Josephson array at offset charge 1/2 on the zigzag chain: moment bootstrap

On the infinite zigzag chain (short bonds join i to i + 1, and long bonds i to i + 2), each site has a phase θ and an integer charge n = −i∂/∂θ. A site has 2 short bonds and 2 long bonds. With ν = n − 1/2 and θ_ij = θ_i − θ_j,
H = ½ Σ ν_i² + 0.2 Σ_⟨ij⟩ ν_i ν_j − (1/3) Σ_short cos θ_ij − (1/30) Σ_long cos θ_ij.
Bound the ground-state energy per site, e.

Bounds and proved ranges are rounded outwards (lower ends down, upper ends up). Gaps come from the rounded bounds.

A first lower bound is an uncertainty relation. Let C + iS = (1/3) Σ_short exp i(θ − θ_j) + (1/30) Σ_long exp i(θ − θ_j) around a site, so that C² + S² ≤ 121/225. For A = ν − i(5/3)S, A†A ≥ 0 reads ν² ≥ (5/3)C − (25/9)S². Using 2ν_i ν_j ≥ −ν_i² − ν_j², a site's energy is at least 0.1ν² − ½C ≥ (5/18)C² − (1/3)C − 121/810, so e ≥ −101/405. Using instead ν² ≥ 1/4 and C ≤ 11/15 gives −41/120.

Trial states give the upper bounds −0.0034 from a mean-field product with ⟨n⟩ = 0.50 and |⟨exp iθ⟩| = 0.67; −0.0382 from a product of clusters of 4 sites; −0.0435, −0.0540, −0.0565 and −0.0569 from matrix-product states of bond dimension 2, 4, 8 and 12.

The bootstrap works with the moments of a large periodic lattice's ground state, which stays a ground state when averaged over the space group, complex conjugation, the global phase and (θ, ν) → (−θ, −ν). Let 1 be a neighbour of site 0 across a short bond and 2 be a neighbour across a long bond, and average over the choices. Products are Weyl-ordered. Then
e = ½⟨ν²⟩ + 0.2⟨ν₀ν₁⟩ + 0.2⟨ν₀ν₂⟩ − (1/3)⟨cos(θ₀ − θ₁)⟩ − (1/30)⟨cos(θ₀ − θ₂)⟩.
Minimizing this under constraints that the ground state obeys gives a lower bound. For any operators O, the matrix ⟨O†O′⟩ is positive (positivity), and ⟨[H, O]⟩ = 0 (stationarity). As no O can lower the energy, the matrix G(O, O′) = ½⟨O†[H, O′] + O′†[H, O]⟩ is positive too (stability). For example,
G(ν, ν) = (1/3)⟨cos(θ₀ − θ₁)⟩ + (1/30)⟨cos(θ₀ − θ₂)⟩
G(exp(iθ), exp(iθ)) = 1/2

The first rung is positivity for the operators 1, ν₀, and ν_j and exp ±iθ_0j for the 4 neighbours j of site 0. Later rungs add stationarity and stability, which grow with the moments in use, and these groups of operators (not counting any that the first rung has):
phases (29 operators): exp iθ within seven steps
far (42 operators): ν and exp iθ_ij on bonds with an end within two steps
two-step (20 operators): exp iθ_ik for two-step paths ijk that contain site 0
doubles (44 operators): exp 2iθ_ij on bonds at site 0, and exp ±i(θ_ji + θ_jk) for paths ijk that contain site 0
kicks (26 operators): exp iθ_i times 1, ν_i, ν_j or exp iθ_ij on the same bonds
currents (16 operators): ν_i exp ±iθ_ij there
integers: ⟨O†N(N − 1)O′⟩ is positive for phase factors O, as N = n₀ or n₀ + n_j is a whole number
Each dual certificate is checked in interval arithmetic. Its residual is controlled by a priori bounds from ⟨ν²⟩ ≤ 6.0, which holds because e is at most the energy of n = 0.

Each row keeps the earlier constraints. Where there was a choice, the first column shows the gap that each candidate would leave, and the best was taken. Gaps to −0.0569 are relative to the best trial state's gain over the state n = 0, which is 0.225 + 0.0569 = 0.2819.
gap if added | added | moments | largest matrix | e ≥ | gap | seconds (other candidates excluded)
– | first rung | 15 | 14 | −0.1287 | 25% | 0.01
phases 25%, far 23%, two-step 23%, doubles 16%, kicks 15%, currents 15%, integers 24%, stationarity 25%, stability 25% | kicks | 50 | 26 | −0.0996 | 15% | 0.03
phases 14%, far 14%, two-step 14%, doubles 15%, currents 15%, integers 13%, stationarity 15%, stability 14% | integers | 107 | 26 | −0.0945 | 13% | 0.06
phases 12%, far 11%, two-step 13%, doubles 13%, currents 11%, stationarity 13%, stability 13% | currents | 111 | 30 | −0.0885 | 11% | 0.06
phases 10%, far 7.5%, two-step 8.8%, doubles 9.0%, stationarity 11%, stability 11% | far | 250 | 72 | −0.0780 | 7.5% | 0.2
phases 7.5%, two-step 7.1%, doubles 5.7%, stationarity 7.4%, stability 7.5% | doubles | 496 | 116 | −0.0730 | 5.7% | 0.6
phases 5.7%, two-step 5.6%, stationarity 5.7%, stability 5.7% | two-step | 675 | 130 | −0.0726 | 5.6% | 0.7
phases 5.6%, stationarity 5.5%, stability 5.6% | stationarity | 675 | 130 | −0.0723 | 5.5% | 0.8
phases 5.5%, stability 5.4% | stability | 1465 | 130 | −0.0722 | 5.4% | 6
– | phases | 1987 | 130 | −0.0722 | 5.4% | 10
The last rung has 129 stationarity equations. Its gap is 8.8% without integers, 8.6% without currents, 6.9% without far, 6.9% without doubles, 5.6% without two-step, 5.6% without stationarity, 5.5% without stability and still 5.4% without phases or without kicks.

Some optimal moments of the first and last rungs follow. They are uncertified, and quantities at an optimum use their unrounded values. Extremizing a moment on the last rung, with the energy held below the best trial state's, proves a range for it. A dash marks a first-rung moment that isn't in e, or a range that wasn't calculated.
moment | first rung | last rung | proved range
⟨ν²⟩ | 0.19 | 0.33 | 0.28 to 0.42
⟨cos(θ₀ − θ₁)⟩ | 0.56 | 0.55 | 0.45 to 0.60
⟨cos(θ₀ − θ₂)⟩ | 0.50 | 0.45 | 0.23 to 0.55
⟨ν₀ν₁⟩ | −0.071 | −0.115 | –
⟨cos(2θ₀ − 2θ₁)⟩ | – | 0.085 | –
In all, −0.0722 ≤ e ≤ −0.0569. Fitted to the last rung's moments, the operator A ≈ ν₀ − 0.42i Σ_short sin θ_0j − 0.19i Σ_long sin θ_0j + 0.099i Σ_short sin 2θ_0j + 0.065i Σ_long sin 2θ_0j has ⟨A†A⟩ = 0.030 before rounding, against 0.33 for its first term alone, so its square is a nearly tight constraint.

With kicks, integers, currents, far and doubles added, at other Josephson couplings:
factor | e ≥ | trial state's e | ⟨ν²⟩
1/4 | 0.050 | 0.067 | 0.249 to 0.315
1/2 | 0.015 | 0.033 | 0.24 to 0.36
2 | −0.293 | −0.278 | 0.34 to 0.64
4 | −0.814 | −0.802 | 0.57 to 0.92